Raising a lower bound for paired electrons, a few operators at a time: three S–S σ bonds and one lone pair of S₄ as a rhombus with sides of 2.05 Å and an angle of 85° at atoms 1 and 3

S₄, as a rhombus with sides of 2.05 Å and an angle of 85° at atoms 1 and 3. We keep 8 electrons in 7 localized RHF/6-31G* orbitals, and freeze the other 56. Filled in the mean field: 1 = σ(S3–S4), 2 = sp(S2), 3 = σ(S1–S2), 4 = σ(S2–S3). Empty: 5 = σ*(S1–S2), 6 = σ*(S2–S3), 7 = σ*(S3–S4).

We keep only the states in which every orbital is empty or holds a pair (seniority zero), so that each orbital is a pseudospin. Let b_p remove the pair from orbital p, and n_p = b_p†b_p. Operators on different orbitals commute, b_p b_p = 0 and b_p b_p† = 1 − n_p. Then H = Σ ε_p n_p + Σ_(p<q) [V_pq n_p n_q + K_pq (b_p†b_q + b_q†b_p)], where ε is the energy of a pair, V the repulsion of two pairs and K the exchange integral. It is defined by these rounded values, in millihartree, and any others are zero.
ε1 = −5170, ε2 = −5626, ε3 = −5710, ε4 = −6094, ε5 = −4304, ε6 = −4663, ε7 = −3730
V12 = 784, V13 = 956, V14 = 1339, V15 = 867, V16 = 1225, V17 = 1580, V23 = 1380, V24 = 1380, V25 = 1345, V26 = 1345, V27 = 746, V34 = 1283, V35 = 1580, V36 = 1199, V37 = 867, V45 = 1199, V46 = 1580, V47 = 1225, V56 = 1131, V57 = 817, V67 = 1145
K12 = 1, K13 = 1, K14 = 13, K15 = 1, K16 = 11, K17 = 104, K23 = 22, K24 = 22, K25 = 46, K26 = 46, K27 = 1, K34 = 11, K35 = 104, K36 = 12, K37 = 1, K45 = 12, K46 = 104, K47 = 11, K56 = 13, K57 = 1, K67 = 12

E₀ is the lowest energy of this H for 4 pairs. Leaving out states can only raise the energy, so a lower bound for this H is not one for the whole active space. ⟨H⟩ is linear in the moments, the expectation values of normal-ordered products. As H is real, we can take the state to be real, so that a product and its adjoint have the same moment. Minimizing ⟨H⟩ over all values of the moments that meet a chosen set of necessary conditions is a semidefinite program, and gives a lower bound (the moment or sum-of-squares hierarchy, or bootstrap).

The conditions that we impose are:
- Products of occupations have the moments of some probability distribution over determinants with 4 pairs. Any other moment has the box bounds ±0.5.
- The square O†O has ⟨O†O⟩ ≥ 0 for every real combination O of the operators in a chosen basis, so that their moment matrix ⟨A†B⟩ is positive semidefinite. The basis can hold products of b, b† and n on up to two orbitals. The matrix has a block for each change in the number of pairs: b (with nb), b† (with nb†), b†b (with 1, n and nn), bb and b†b†. A moment enters the program when it first appears in H or in a condition, so a larger basis can bring new unknowns. So we test a candidate on the known part of its matrix, leaving out the operators whose products with it are new moments.

This H is small enough to diagonalize, so we do that first. To make a trial state, we take the main kets of the exact lowest state, and optimize and round their amplitudes. This trial state, which we don't normalize, gives an upper bound. Its kets list the orbitals that hold a pair.
ψ = 200|1 2 3 4⟩ − 17|1 2 4 5⟩ − 17|1 2 3 6⟩ − 17|2 3 4 7⟩ − 6|1 3 4 5⟩ − 6|1 3 4 6⟩ − |1 2 3 5⟩ − |1 2 4 6⟩ − |2 3 4 6⟩ + |1 2 5 6⟩ − |1 2 3 7⟩ + |2 4 5 7⟩ + |2 3 6 7⟩
Its energy is U ≈ −15507.632, and its correlation energy, counted from its first ket, is 30. The orbitals hold 1.99, 2.00, 1.99, 1.99, 0.02, 0.02 and 0.01 electrons, each rounded separately. By the gap we mean U minus the lower bound, and by a gain or loss a rise or fall of the lower bound. We also use E₀ to judge our progress and decide when to stop.

We start with an empty basis. The bound is then −16027.

At each step we look for single operators or small groups that would rule out the current minimizer, and shortlist them, mainly by cheap estimates that use ψ. We try each candidate by solving again, and keep the one that raises the bound most per operator. Those that we show or work through are picked afterwards: the winner, and a sample that favours large gains and violations. Choices are made before rounding, and ties or very near ties are broken arbitrarily. Gains, losses and computed bounds follow from the rounded gaps, so a very small gain or loss shows as zero. Moments, matrix entries, weights and other diagnostics are each rounded from unrounded values, so they can disagree in the last digits, or show as zero when small. Numbers are computed in floating point unless they are called proved. Proved bounds are rounded outwards, and the windows between them come from the printed numbers, as do percentages. By the minimizer we mean the optimal moments, taken near their analytic centre if they aren't unique.

In tables, O combines the new operators, and perhaps some already in the basis, so that its square has a negative average at the minimizer.

Steps 1 and 2, showing only what we keep:
step | gap | add | O | ⟨O†O⟩ | in ψ | gain
1 | 519 | b1, b7 | b7 + 0.4 b1 | −0.24 | 0.10 | 95
2 | 424 | b4, b6 | b6 + b7 + 0.6 b4 | −1.8 | 0.27 | 130

The dual solution is a certificate: it writes ⟨H⟩ as the bound plus nonnegative terms, such as weighted squares. A term's slack is its value in ψ, so the slacks add up to the gap and show where the bound, or ψ, falls short. In a tight certificate, an operator's square can therefore have a large weight only if the operator nearly annihilates ψ. A certificate's split into squares isn't unique, so squares that we quote in different places can come from different splits.

Step 3. The gap is 293.6. We try 14 candidates, and show 7.
Terms with most slack, taking at most one from each block: 208(0.5 + ⟨b3†b5⟩) has 87; 92(0.5 + ⟨b2†b5⟩) has 43; 92(0.5 + ⟨b2†b6⟩) has 43.
(a) The minimizer has ⟨b5†b7⟩ = −0.5 (0.00 in ψ; coefficient 2 in ⟨H⟩, counting every term with this moment), ⟨b3†b7⟩ = −0.5 (0.00 in ψ; coefficient 2 in ⟨H⟩), ⟨b3†b5⟩ = −0.5 (−0.08 in ψ; coefficient 208 in ⟨H⟩), ⟨n3⟩ = 1, ⟨n5⟩ = 0 and ⟨n7⟩ = 0.01. For O = b5 + b7 + 0.6 b3,
⟨O†O⟩ = ⟨n5⟩ + ⟨n7⟩ + 0.36⟨n3⟩ + 2⟨b5†b7⟩ + 1.2⟨b3†b5⟩ + 1.2⟨b3†b7⟩ = 0.00 + 0.01 + 0.36 − 1.00 − 0.60 − 0.60 = −1.83, against 0.27 in ψ.
Adding b3 and b5 would constrain ⟨b3†b5⟩, ⟨b5†b6⟩, ⟨b3†b6⟩, ⟨b4†b5⟩ and 5 more, whose box-bound terms have slack 87 + 13 + 12 + 12 + 15 = 139. They gain 137.1, and separately they gain 14.1 and 26.9.
(b) For O = b5 + b7,
⟨O†O⟩ = ⟨n5⟩ + ⟨n7⟩ + 2⟨b5†b7⟩ = 0.00 + 0.01 − 1.00 = −0.99, against 0.02 in ψ.
Adding b5 would constrain ⟨b5†b6⟩, ⟨b4†b5⟩, ⟨b1†b5⟩ and ⟨b5†b7⟩, whose box-bound terms have slack 13 + 12 + 1 + 1 = 27. It gains 26.9.
(c) The minimizer has ⟨n3n5⟩ = 0. For O = b3†b5 + 0.4 n3,
⟨O†O⟩ = [⟨n5⟩ − ⟨n3n5⟩] + 0.16⟨n3⟩ + 0.8⟨b3†b5⟩ = 0.00 + 0.16 − 0.40 = −0.24, against 0.10 in ψ.
Adding n3 and b3†b5 would constrain ⟨b3†b5⟩, whose box-bound term has slack 87. They gain 95.0.
Gains from other candidates: the constant, b3†b2 and b5†b3 → 21.0; b2 → 49.6; b3 → 14.1; b2†, b3† and b5† → 150.4.
We keep b3 and b5. To see why b5 and b3 go together, note that b5|1 2 4 5⟩ = b3|1 2 3 4⟩. These kets have amplitudes −17 and 200 in ψ, so they cancel in b5 + 0.085 b3. Its square averages to 0.00093 in ψ, against 0.0080 for b5 alone. The new certificate has b3 in the square of b5 + 0.12 b6 + 0.09 b3 + 0.03 b4 + …, with weight 1104, and its cross terms with b3 supply all of the coefficient 208 of ⟨b3†b5⟩ in ⟨H⟩.

Step 4. The gap is 156.5. We try 21 candidates, and show 8.
Terms with most slack: 92(0.5 + ⟨b2†b5⟩) has 43; 92(0.5 + ⟨b2†b6⟩) has 43.
(a) The minimizer has ⟨b2†b5⟩ = −0.5 (−0.03 in ψ; coefficient 92 in ⟨H⟩), ⟨n2⟩ = 1, ⟨n5⟩ = 0.01 and ⟨n2n5⟩ = 0.01. For O = b2†b5 + 0.4 n2,
⟨O†O⟩ = [⟨n5⟩ − ⟨n2n5⟩] + 0.16⟨n2⟩ + 0.8⟨b2†b5⟩ = 0.00 + 0.16 − 0.40 = −0.24, against 0.14 in ψ.
Adding n2 and b2†b5 would constrain ⟨b2†b5⟩, whose box-bound term has slack 43. They gain 39.1.
(b) The minimizer has ⟨b2†b7⟩ = −0.5 (0.00 in ψ; coefficient 2 in ⟨H⟩), ⟨n7⟩ = 0.01 and ⟨b5†b7⟩ = 0.00. For O = b5 + b7 + 0.7 b2,
⟨O†O⟩ = ⟨n5⟩ + ⟨n7⟩ + 0.49⟨n2⟩ + 2⟨b5†b7⟩ + 1.4⟨b2†b5⟩ + 1.4⟨b2†b7⟩ = 0.01 + 0.01 + 0.49 + 0.00 − 0.70 − 0.70 = −0.89, against 0.46 in ψ.
Adding b2 would constrain ⟨b2†b5⟩, ⟨b2†b6⟩, ⟨b2†b3⟩, ⟨b2†b4⟩ and 2 more, whose box-bound terms have slack 43 + 43 + 22 + 22 + 2 = 132. It gains 100.5.
(c) The minimizer has ⟨b2†b4⟩ = −0.5 (0.00 in ψ; coefficient 44 in ⟨H⟩), ⟨b2†b6⟩ = −0.5 (−0.03 in ψ; coefficient 92 in ⟨H⟩), ⟨n4⟩ = 0.99, ⟨n6⟩ = 0.01 and ⟨b4†b6⟩ = −0.08. For O = b2† + 0.9 b4† + 0.4 b6†,
⟨O†O⟩ = [1 − ⟨n2⟩] + 0.81[1 − ⟨n4⟩] + 0.16[1 − ⟨n6⟩] + 1.8⟨b2†b4⟩ + 0.8⟨b2†b6⟩ + 0.72⟨b4†b6⟩ = 0.00 + 0.01 + 0.16 − 0.90 − 0.40 − 0.06 = −1.19, against 0.09 in ψ.
Adding b2†, b4† and b6† would constrain ⟨b2†b6⟩ and ⟨b2†b4⟩, whose box-bound terms have slack 43 + 22 = 65. They gain 61.4.
Gains from other candidates: n1b3 → 0.6; n3b1 → 0.6; n3b4 → 7.7; n4b3 → 7.5; b1†, b2† and b4† → 34.0.
We keep b2.

Step 5. The gap is 56.0. We try 26 candidates, and show 12.
Terms with most slack: the square of b4 + 0.98 b3 + 0.94 b2 + 0.58 b6 + … with weight 10 has 27; 21(0.5 + ⟨b1†b4⟩) has 10; 18(0.5 + ⟨b2†b3⟩) has 9.
(a) The minimizer has ⟨b2†b4⟩ = −0.5 (0.00 in ψ; coefficient 44 in ⟨H⟩), ⟨n2⟩ = 1, ⟨n4⟩ = 1.00 and ⟨n2n4⟩ = 1.00. For O = b4 − 0.9 n2b4 + 0.4 b2,
⟨O†O⟩ = ⟨n4⟩ + 0.81⟨n2n4⟩ + 0.16⟨n2⟩ − 1.8⟨n2n4⟩ + 0.8⟨b2†b4⟩ = 1.00 + 0.81 + 0.16 − 1.80 − 0.40 = −0.23, against 0.17 in ψ.
Adding n2b4 would bring in 5 new moments. It gains 15.5.
(b) The minimizer has ⟨b2†b3⟩ = −0.5 (0.00 in ψ; coefficient 44 in ⟨H⟩), ⟨b3†b4⟩ = −0.49 (0.00 in ψ; coefficient 22 in ⟨H⟩) and ⟨n3⟩ = 1.00. For O = b2† + b3† + b4†,
⟨O†O⟩ = [1 − ⟨n2⟩] + [1 − ⟨n3⟩] + [1 − ⟨n4⟩] + 2⟨b2†b3⟩ + 2⟨b2†b4⟩ + 2⟨b3†b4⟩ = 0.00 + 0.00 + 0.00 − 1.00 − 1.00 − 0.98 = −2.98, against 0.03 in ψ.
Adding b2†, b3† and b4† would constrain ⟨b2†b3⟩ and ⟨b2†b4⟩, whose box-bound terms have slack 9 + 9 = 18. They gain 42.3.
Gains from other candidates: b4†b1 and n4 → 8.9; b4†b1, n4 and n1n4 → 10.4; n1b4 → 8.7; n2b1 → 0.2; n2b3 → 15.5; n3b2 → 14.1; n4b2 → 14.2; b1† and n1b4† → 10.4; b4† and n4b1† → 10.4; n1b4† and n4b1† → 10.4.
We keep n2b4. Note that n2b4|1 2 3 4⟩ = b4|1 2 3 4⟩. So this ket of ψ is annihilated by n2b4 − b4. Its square averages to 0.002 in ψ, against 1.0 for n2b4 alone. The new certificate has n2b4 in the square of b4 − 0.97 n2b4 + 0.1 b2 + 0.05 b3 + …, with weight 179.

Step 6. The gap is 40.5. We try 31 candidates.
Terms with most slack: 33(0.5 + ⟨b2†b3⟩) has 17; 16(0.5 + ⟨n2b3†b4⟩) has 8.
The off-diagonal moments that lower the minimizer's energy most, relative to ψ, are ⟨b2†b3⟩ = −0.5 (0.00 in ψ; coefficient 44 in ⟨H⟩), ⟨b1†b4⟩ = −0.5 (0.00 in ψ; coefficient 26 in ⟨H⟩), ⟨b3†b4⟩ = −0.48 (0.00 in ψ; coefficient 22 in ⟨H⟩) and ⟨b2†b4⟩ = −0.08 (0.00 in ψ; coefficient 44 in ⟨H⟩).
As a check, we then solve for each operator not yet in block b, with these gains: n1b2 → 0.1; n1b3 → 0.4; n1b4 → 9.1; n1b5 → 0.0; n1b6 → 0.0; n1b7 → 0.0; n2b1 → 0.1; n2b3 → 13.2; n2b5 → 0.0; n2b6 → 0.1; n2b7 → 0.0; n3b1 → 0.4; n3b2 → 14.1; n3b4 → 7.3; n3b5 → 0.0; n3b6 → 0.0; n3b7 → 0.0; n4b1 → 9.2; n4b2 → 1.0; n4b3 → 7.4; n4b5 → 0.0; n4b6 → 0.2; n4b7 → 0.1; n5b1 → 0.0; n5b2 → 0.0; n5b3 → 0.0; n5b4 → 0.0; n5b6 → 0.0; n5b7 → 0.0; n6b1 → 0.0; n6b2 → 0.0; n6b3 → 0.0; n6b4 → 0.2; n6b5 → 0.0; n6b7 → 0.0; n7b1 → 0.0; n7b2 → 0.0; n7b3 → 0.0; n7b4 → 0.0; n7b5 → 0.0; n7b6 → 0.0.
The best of these is also the best of our candidates. We keep n3b2. Note that n3b2|1 2 3 4⟩ = b2|1 2 3 4⟩. So this ket of ψ is annihilated by n3b2 − b2. Its square averages to 0.007 in ψ, against 1.0 for n3b2 alone. The new certificate has n3b2 in the square of b2 − n3b2 + 0.11 b3 + 0.06 n2b4, with weight 145.

Step 7. The gap is 26.40. We try 31 candidates, and show 11.
Terms with most slack: 12(0.5 + ⟨n2b3†b4⟩) has 6; the square of b2 + 0.89 b5 − 0.88 n3b2 + 0.85 b4 + … with weight 89 has 6; 10(0.5 + ⟨b1†b4⟩) has 5.
(a) The minimizer has ⟨n2b3†b4⟩ = −0.5 (0.00 in ψ; coefficient 0 in ⟨H⟩), ⟨n2⟩ = 0.99, ⟨n2n3⟩ = 0.98 and ⟨n2n4⟩ = 0.99. For O = b3†b2 + b4†b2,
⟨O†O⟩ = [⟨n2⟩ − ⟨n2n3⟩] + [⟨n2⟩ − ⟨n2n4⟩] + 2⟨n2b3†b4⟩ = 0.01 + 0.00 − 1.00 = −0.99, against 0.02 in ψ.
Adding b3†b2 and b4†b2 would constrain ⟨n2b3†b4⟩, whose box-bound term has slack 6.2. They gain 8.16.
(b) The minimizer has ⟨n2b1†b4⟩ = −0.5 (0.00 in ψ; coefficient 0 in ⟨H⟩), ⟨n1⟩ = 0.99 and ⟨n1n4⟩ = 0.99. For O = b1 − 0.9 n4b1 + 0.4 n2b4,
⟨O†O⟩ = ⟨n1⟩ + 0.81⟨n1n4⟩ + 0.16⟨n2n4⟩ − 1.8⟨n1n4⟩ + 0.8⟨n2b1†b4⟩ = 0.99 + 0.80 + 0.16 − 1.78 − 0.40 = −0.23, against 0.18 in ψ.
Adding n4b1 would bring in 6 new moments. It gains 9.68.
Gains from other candidates: n2, b4†b3 and n2n3 → 8.16; n1b4 → 9.54; n1b4, n2b1 and n4b1 → 11.53; n2b1 → 0.80; n2b3 → 2.44; n3b4 → 7.83; b1†, b3† and n2b4† → 19.09; n2b3† and n2b4† → 8.16; n2b3† and n3b4† → 8.16.
We keep n4b1. Note that n4b1|1 2 3 4⟩ = b1|1 2 3 4⟩. So this ket of ψ is annihilated by n4b1 − b1. Its square averages to 0.007 in ψ, against 1.0 for n4b1 alone. The new certificate has n4b1 in the square of b1 − n4b1 + 0.06 n2b4 + …, with weight 130.

Step 8. The gap is 16.72. We try 29 candidates, and show 9.
Terms with most slack: 13(0.5 + ⟨n2b3†b4⟩) has 6.4; the square of b2 − 0.89 n3b2 + 0.87 b5 + 0.81 b4 + … with weight 109 has 4.8.
(a) The minimizer has ⟨n2b3†b4⟩ = −0.5 (0.00 in ψ; coefficient 0 in ⟨H⟩), ⟨n2⟩ = 1.00, ⟨n2n3⟩ = 0.99 and ⟨n2n4⟩ = 0.99. For O = n2b3† + n2b4†,
⟨O†O⟩ = [⟨n2⟩ − ⟨n2n3⟩] + [⟨n2⟩ − ⟨n2n4⟩] + 2⟨n2b3†b4⟩ = 0.01 + 0.01 − 1.00 = −0.98, against 0.02 in ψ.
Adding n2b3† and n2b4† would constrain ⟨n2b3†b4⟩, whose box-bound term has slack 6.4. They gain 8.05.
(b) The minimizer has ⟨b3†b4⟩ = −0.5 (0.00 in ψ; coefficient 22 in ⟨H⟩), ⟨n3⟩ = 0.99, ⟨n4⟩ = 0.99 and ⟨n3n4⟩ = 0.98. For O = b4 − 0.9 n3b4 + 0.5 b3,
⟨O†O⟩ = ⟨n4⟩ + 0.81⟨n3n4⟩ + 0.25⟨n3⟩ − 1.8⟨n3n4⟩ + ⟨b3†b4⟩ = 0.99 + 0.79 + 0.25 − 1.76 − 0.50 = −0.23, against 0.27 in ψ.
Adding n3b4 would bring in 4 new moments. It gains 7.80.
(c) For O = n2b3† + n3b4†,
⟨O†O⟩ = [⟨n2⟩ − ⟨n2n3⟩] + [⟨n3⟩ − ⟨n3n4⟩] + 2⟨n2b3†b4⟩ = 0.01 + 0.01 − 1.00 = −0.98, against 0.02 in ψ.
Adding n2b3† and n3b4† would constrain ⟨n2b3†b4⟩, whose box-bound term has slack 6.4. They gain 8.05.
Gains from other candidates: b3†b2 and b4†b2 → 8.05; n2b1 → 0.56; n4b2 → 0.65; n4b3 → 6.64; b4†, n4b1† and n4b3† → 10.14; n2b4† and n4b3† → 8.05.
We keep n3b4. Note that n3b4|1 2 3 4⟩ = b4|1 2 3 4⟩. So this ket of ψ is annihilated by n3b4 − b4. Its square averages to 0.007 in ψ, against 1.0 for n3b4 alone. The new certificate has n3b4 in the square of b2 − 0.99 n3b2 + 0.55 b4 − 0.52 n3b4 + …, with weight 132.

If a square averages to −v at the minimizer, forcing it up to zero should raise the bound by about kv²/2, where k is its stiffness. A new operator often gains more than that, since it allows other squares too. One extra solve gives the stiffness of every square: 1/k = gᵀ(∇²Φ)⁻¹g, where g is the gradient of that average with respect to the independent moments, and Φ = −μ Σ log det is the interior-point solver's barrier, summed over the blocks and scalar inequalities, at the central path's point with μ = gap/200. These estimates can be a poor guide, so we leave them out at steps where box bounds account for much of the gap, and out of a step's table, or its set of worked examples, if that has an estimate far above the gap.

Step 9. The gap is 8.92. We try 30 candidates, and show 7.
(a) The minimizer has ⟨b1†b3⟩ = −0.50 (0.00 in ψ; coefficient 2 in ⟨H⟩), ⟨n1⟩ = 0.99, ⟨n3⟩ = 0.99 and ⟨n1n3⟩ = 0.98. For O = b1 − 0.9 n3b1 + 0.5 b3,
⟨O†O⟩ = ⟨n1⟩ + 0.81⟨n1n3⟩ + 0.25⟨n3⟩ − 1.8⟨n1n3⟩ + ⟨b1†b3⟩ = 0.99 + 0.79 + 0.25 − 1.76 − 0.50 = −0.23, against 0.27 in ψ.
Adding n3b1 would bring in 4 new moments, and give the enlarged matrix the lowest eigenvalue −0.15, whose eigenvector's square has stiffness 40, which suggests a gain of 0.45. It gains 0.43.
(b) The minimizer has ⟨b2†b3⟩ = −0.09 (0.00 in ψ; coefficient 44 in ⟨H⟩), ⟨n2⟩ = 1.00 and ⟨n2n3⟩ = 0.986. For O = b2 + b3 − n2b3 − 0.9 n3b2,
⟨O†O⟩ = ⟨n2⟩ + ⟨n3⟩ + 1.81⟨n2n3⟩ + 2⟨b2†b3⟩ − 3.8⟨n2n3⟩ = 1.000 + 0.990 + 1.785 − 0.180 − 3.747 = −0.152, against 0.024 in ψ.
Adding n2b3 would bring in 5 new moments, and give eigenvalue −0.045 and stiffness 4600, so we expect 4.7. It gains 2.17.
Gains from other candidates: b1†b2 and b4†b2 → 1.43; n1b3 → 0.42; n2b1 → 0.49; n3b1† and n4b3† → 0.49; n2b3† and n3b2† → 2.11.
We keep n2b3. The new certificate has n2b3 in the square of b3 − 0.99 n2b3 − 0.61 n3b2 + 0.6 b2 + …, with weight 28.

Step 10. The gap is 6.75. We try 29 candidates.
Terms with most slack: the square of b4 + 0.62 b6 − 0.6 n2b4 + 0.51 b5 + … with weight 318 has 3.1.
Off the diagonal, the energy is lowered most by ⟨b2†b4⟩ = −0.06 (0.00 in ψ; coefficient 44 in ⟨H⟩), ⟨b1†b4⟩ = −0.09 (0.00 in ψ; coefficient 26 in ⟨H⟩) and ⟨b3†b4⟩ = −0.08 (0.00 in ψ; coefficient 22 in ⟨H⟩).
As a check, we then solve for each operator not yet in block b, with these gains: n1b2 → 0.05; n1b3 → 0.32; n1b4 → 1.33; n1b5 → 0.01; n1b6 → 0.20; n1b7 → 0.00; n2b1 → 0.10; n2b5 → 0.01; n2b6 → 0.01; n2b7 → 0.02; n3b1 → 0.39; n3b5 → 0.00; n3b6 → 0.08; n3b7 → 0.23; n4b2 → 0.88; n4b3 → 0.99; n4b5 → 0.64; n4b6 → 0.11; n4b7 → 0.00; n5b1 → 0.00; n5b2 → 0.01; n5b3 → 0.00; n5b4 → 0.95; n5b6 → 0.00; n5b7 → 0.00; n6b1 → 0.36; n6b2 → 0.00; n6b3 → 0.00; n6b4 → 0.09; n6b5 → 0.00; n6b7 → 0.00; n7b1 → 0.00; n7b2 → 0.00; n7b3 → 0.00; n7b4 → 0.00; n7b5 → 0.00; n7b6 → 0.00.
The best of these is also the best of our candidates. We keep n1b4. The new certificate has n1b4 in the square of b1 − n4b1 − 0.37 n1b4 + 0.16 n2b4 + …, with weight 30.

Step 11. The gap is 5.42. We try 31 candidates, and show 9.
(a) The minimizer has ⟨n2b3†b4⟩ = −0.09 (0.00 in ψ; coefficient 0 in ⟨H⟩), ⟨n2⟩ = 0.99, ⟨n2n3⟩ = 0.98 and ⟨n2n4⟩ = 0.99. For O = b3†b2 + b4†b2,
⟨O†O⟩ = [⟨n2⟩ − ⟨n2n3⟩] + [⟨n2⟩ − ⟨n2n4⟩] + 2⟨n2b3†b4⟩ = 0.010 + 0.000 − 0.180 = −0.170, against 0.016 in ψ.
Adding b3†b2 and b4†b2 would give eigenvalue −0.083 and stiffness 1300, so we expect 4.5. They gain 1.41.
(b) The minimizer has ⟨b2†b4⟩ = −0.09 (0.00 in ψ; coefficient 44 in ⟨H⟩), ⟨n4⟩ = 1.00 and ⟨n2n4⟩ = 0.992. For O = b2 + b4 − n4b2 − 0.9 n2b4,
⟨O†O⟩ = ⟨n2⟩ + ⟨n4⟩ + 1.81⟨n2n4⟩ + 2⟨b2†b4⟩ − 3.8⟨n2n4⟩ = 0.990 + 1.000 + 1.796 − 0.180 − 3.770 = −0.164, against 0.024 in ψ.
Adding n4b2 would bring in 4 new moments, and give eigenvalue −0.064 and stiffness 610, so we expect 1.2. It gains 1.44.
Gains from other candidates: n1b6 → 0.17; n3b1 → 0.41; n4b3 → 1.42; b1†, n1b3† and n3b1† → 0.41; n1b3† and n3b1† → 0.41; n2b3† and n3b4† → 1.41; b3†b4† and b3†b5† → 1.37.
We keep n4b2.

Step 12. The gap is 3.98. We try 31 candidates, and show 8.
Off the diagonal, the energy is lowered most by ⟨b3†b4⟩ = −0.08 (0.00 in ψ; coefficient 22 in ⟨H⟩), ⟨b3†b5⟩ = −0.090 (−0.084 in ψ; coefficient 208 in ⟨H⟩) and ⟨b1†b2⟩ = −0.50 (0.00 in ψ; coefficient 2 in ⟨H⟩).
add | lowest eigenvector of the enlarged matrix | eigenvalue −v | eigenvector's square in ψ | k | kv²/2 | gain
b3†b2, b4†b2 | 0.7 b4†b2 + 0.7 b3†b2 | −0.074 | 0.0080 | 1300 | 3.6 | 1.27
n1b3 | 0.7 n1b3 − 0.4 n2b3 − 0.4 b3 − 0.3 b1 + … | −0.19 | 0.27 | 15 | 0.27 | 0.33
n4b3 | 0.6 n4b3 + 0.6 n3b4 − 0.3 n2b3 − 0.3 b3 + … | −0.060 | 0.014 | 430 | 0.77 | 1.27
b1†, b3†, n4b2† | 0.7 b1† + 0.5 n4b2† + 0.5 b3† | −0.70 | 0.007 | 10 | 2.5 | 0.92
b4†, n4b3† | 0.7 b4† + 0.7 n4b3† | −0.074 | 0.0080 | 1300 | 3.6 | 1.27
n1b2†, n4b1† | 0.7 n1b2† + 0.7 n4b1† | −0.50 | 0.005 | 10 | 1.3 | 0.41
n2b3†, n3b4† | 0.7 n3b4† + 0.7 n2b3† | −0.074 | 0.0080 | 1300 | 3.6 | 1.27
n3b4†, n4b3† | 0.7 n3b4† + 0.7 n4b3† | −0.074 | 0.0079 | 1400 | 3.8 | 1.27
We keep n4b3.

Step 13. The gap is 2.711. We try 31 candidates, and show 7.
Off the diagonal, the energy is lowered most by ⟨b1†b2⟩ = −0.5 (0.00 in ψ; coefficient 2 in ⟨H⟩), ⟨b1†b3⟩ = −0.5 (0.00 in ψ; coefficient 2 in ⟨H⟩), ⟨b2†b5⟩ = −0.038 (−0.029 in ψ; coefficient 92 in ⟨H⟩) and ⟨b4†b6⟩ = −0.0867 (−0.0839 in ψ; coefficient 208 in ⟨H⟩).
add | O | ⟨O†O⟩ | in ψ | gain
b1†b4, b2†b4 | b1†b4 + b2†b4 | −1.0 | 0.01 | 0.495
n1b2 | b2 − 0.9 n1b2 + 0.5 n4b1 | −0.24 | 0.26 | 0.424
n1b3 | n2b3 − 0.9 n1b3 + 0.5 n4b1 | −0.24 | 0.26 | 0.633
n3b1 | b1 − 0.9 n3b1 + 0.5 n4b3 | −0.24 | 0.26 | 0.603
b3†, n3b1† | b3† + n3b1† | −1.0 | 0.01 | 0.730
n1b2†, n2b1† | n1b2† + n2b1† | −1.0 | 0.01 | 0.495
n1b3†, n3b1† | n1b3† + n3b1† | −1.0 | 0.01 | 0.730
We keep n1b3.

Step 14. The gap is 2.078. We try 30 candidates, and show 7.
Terms with most slack: the square of b6 + 0.93 b5 + 0.32 b4 + 0.32 b3 + … with weight 404 has 0.6; 0.80(0.5 + ⟨n4b1†b2⟩) has 0.40.
(a) The minimizer has ⟨n3b1†b2⟩ = −0.5 (0.00 in ψ; coefficient 0 in ⟨H⟩), ⟨n1⟩ = 0.99, ⟨n1n2⟩ = 0.99 and ⟨n2n3⟩ = 0.99. For O = b1 − 0.9 n2b1 + 0.5 n3b2,
⟨O†O⟩ = ⟨n1⟩ + 0.81⟨n1n2⟩ + 0.25⟨n2n3⟩ − 1.8⟨n1n2⟩ + ⟨n3b1†b2⟩ = 0.99 + 0.80 + 0.25 − 1.78 − 0.50 = −0.24, against 0.26 in ψ.
Adding n2b1 would bring in 4 new moments, and give eigenvalue −0.18 and stiffness 43, so we expect 0.70. It gains 0.469.
(b) The minimizer has ⟨n4b1†b2⟩ = −0.5 (0.00 in ψ; coefficient 0 in ⟨H⟩), ⟨n4⟩ = 0.99, ⟨n1n4⟩ = 0.98 and ⟨n2n4⟩ = 0.99. For O = b1†b4 + b2†b4,
⟨O†O⟩ = [⟨n4⟩ − ⟨n1n4⟩] + [⟨n4⟩ − ⟨n2n4⟩] + 2⟨n4b1†b2⟩ = 0.01 + 0.00 − 1.00 = −0.99, against 0.01 in ψ.
Adding b1†b4 and b2†b4 would give eigenvalue −0.50 and stiffness 23, so we expect 2.9, except that a gain can't exceed the gap. They gain 0.476.
(c) The minimizer has ⟨n2⟩ = 1.00. For O = b2 − 0.9 n1b2 + 0.5 n4b1,
⟨O†O⟩ = ⟨n2⟩ + 0.81⟨n1n2⟩ + 0.25⟨n1n4⟩ − 1.8⟨n1n2⟩ + ⟨n4b1†b2⟩ = 1.00 + 0.80 + 0.25 − 1.78 − 0.50 = −0.23, against 0.26 in ψ.
Adding n1b2 would bring in the new moments ⟨n1b2†b5⟩, ⟨n1b2†b6⟩ and ⟨n1b2†b7⟩, and give eigenvalue −0.20 and stiffness 36, so we expect 0.72. It gains 0.452.
Gains from other candidates: n3b1 → 0.097; n1b2† and n2b1† → 0.476; n1b2† and n4b1† → 0.477; n4b1† and n4b2† → 0.476.
We keep n2b1.

Step 15. The gap is 1.609. We try 31 candidates, and show 13.
(a) The minimizer has ⟨n2b1†b3⟩ = −0.09 (0.00 in ψ; coefficient 0 in ⟨H⟩), ⟨n2⟩ = 1.00, ⟨n3⟩ = 0.99, ⟨n1n3⟩ = 0.98 and ⟨n2n3⟩ = 0.99. For O = n3b1† + n2b3†,
⟨O†O⟩ = [⟨n3⟩ − ⟨n1n3⟩] + [⟨n2⟩ − ⟨n2n3⟩] + 2⟨n2b1†b3⟩ = 0.010 + 0.010 − 0.180 = −0.160, against 0.014 in ψ.
Adding n3b1† and n2b3† would give eigenvalue −0.078 and stiffness 250, so we expect 0.76. They gain 0.116.
(b) The minimizer has ⟨b1†b3⟩ = −0.09 (0.00 in ψ; coefficient 2 in ⟨H⟩) and ⟨n1⟩ = 0.99. For O = n1b3† + n3b1†,
⟨O†O⟩ = [⟨n1⟩ − ⟨n1n3⟩] + [⟨n3⟩ − ⟨n1n3⟩] + 2⟨b1†b3⟩ = 0.010 + 0.010 − 0.180 = −0.160, against 0.014 in ψ.
Adding n1b3† and n3b1† would give eigenvalue −0.078 and stiffness 250, so we expect 0.76. They gain 0.116.
(c) The minimizer has ⟨b3†b7⟩ = 0.0070 (0.000 in ψ; coefficient 2 in ⟨H⟩), ⟨n3⟩ = 0.9913, ⟨n7⟩ = 0.008, ⟨n1n3⟩ = 0.9836, ⟨n3n7⟩ = 0.0076, ⟨n1n3n7⟩ = 0 and ⟨n1b3†b7⟩ = −0.0006. For O = b3 − n1b3 − 0.8 b7 − 0.8 n7b3,
⟨O†O⟩ = ⟨n3⟩ + ⟨n1n3⟩ + 0.64⟨n7⟩ + 0.64⟨n3n7⟩ − 2⟨n1n3⟩ − 1.6⟨b3†b7⟩ − 1.6⟨n3n7⟩ + 1.6⟨n1b3†b7⟩ + 1.6⟨n1n3n7⟩ = 1.9849 (diagonal) − 1.9915 (cross terms) = −0.0066, against 0.0049 in ψ.
Adding n7b3 would bring in 10 new moments, and give eigenvalue −0.0026 and stiffness 89000, so we expect 0.30. It gains 0.123.
Gains from other candidates: b1†b2 and b3†b2 → 0.116; n2b6 → 0.097; n3b1 → 0.116; n3b5 → 0.104; n3b7 → 0.115; n4b6 → 0.114; n6b3 → 0.062; n2b1† and n1b3† → 0.116; n2b1†, n1b3† and n3b1† → 0.116; b1†b3† and b1†b7† → 0.128.
We keep n7b3.

Step 16. The gap is 1.486. We try 28 candidates.
Terms with most slack: the square of b6 + 0.94 b5 + 0.33 b4 + 0.29 b3 + … with weight 405 has 0.54.
Off the diagonal, the energy is lowered most by ⟨b2†b6⟩ = −0.038 (−0.029 in ψ; coefficient 92 in ⟨H⟩), ⟨b2†b5⟩ = −0.038 (−0.029 in ψ; coefficient 92 in ⟨H⟩) and ⟨b4†b6⟩ = −0.0865 (−0.0839 in ψ; coefficient 208 in ⟨H⟩).
As a check, we then solve for each operator not yet in block b, with these gains: n1b2 → 0.014; n1b5 → 0.011; n1b6 → 0.009; n1b7 → 0.013; n2b5 → 0.093; n2b6 → 0.093; n2b7 → 0.000; n3b1 → 0.005; n3b5 → 0.103; n3b6 → 0.008; n3b7 → 0.005; n4b5 → 0.005; n4b6 → 0.110; n4b7 → 0.007; n5b1 → 0.000; n5b2 → 0.005; n5b3 → 0.003; n5b4 → 0.065; n5b6 → 0.000; n5b7 → 0.000; n6b1 → 0.029; n6b2 → 0.006; n6b3 → 0.057; n6b4 → 0.001; n6b5 → 0.000; n6b7 → 0.000; n7b1 → 0.001; n7b2 → 0.000; n7b4 → 0.066; n7b5 → 0.002; n7b6 → 0.000.
The best of these is also the best of our candidates. We keep n4b6.

With 19 operators added, the bound is −15509.008 and the gap is 1.376. We stop here to keep the program small.

Gains from completing one block: b†b → 1.253; b → 0.653; b† → 1.253; bb → 0.185; b†b† → 0.261.
Putting every allowed operator into the basis would leave a gap of 0.123.

To see which of the first 15 choices still matter, we take each out of the final basis in turn:
operators | gain when added | loss if removed now
b1, b7 | 95 | 147.6
b4, b6 | 130 | 255.7
b3, b5 | 137.1 | 212.8
b2 | 100.5 | 134.5
n2b4 | 15.5 | 3.03
n3b2 | 14.1 | 1.71
n4b1 | 9.68 | 1.83
n3b4 | 7.80 | 1.458
n2b3 | 2.17 | 3.30
n1b4 | 1.33 | 1.85
n4b2 | 1.44 | 1.552
n4b3 | 1.27 | 1.598
n1b3 | 0.633 | 0.745
n2b1 | 0.469 | 0.527
n7b3 | 0.123 | 0.119

The sum-of-squares certificate for the conditions that we chose, rounded to rational numbers and verified in exact arithmetic, proves E₀ ≥ −15509.009. These are some of its main squares:
weight | operator | slack
2330 | n4b6 − 0.47 b6 + 0.04 n4b2 − 0.03 b4 + … | 0.07
1196 | b7 + 0.09 b1 + … | 0.05
1192 | b5 + 0.09 b3 + 0.04 b2 + … | 0.20
658 | b6 + 0.1 b4 + 0.04 b2 + 0.03 b3 + … | 0.09
160 | b3 − 0.67 n1b3 − 0.67 n7b3 − 0.27 n2b3 + … | 0.08
71 | b1 − 0.61 n2b1 − 0.41 n1b4 − 0.39 n4b1 + … | 0.24

With the trial state, we have proved −15509.009 ≤ E₀ ≤ −15507.632, a window of 1.377, or 4.6% of ψ's correlation energy. Our earlier diagonalization gave E₀ ≈ −15507.756, so the lower bound is off by 1.253 and the upper by 0.124.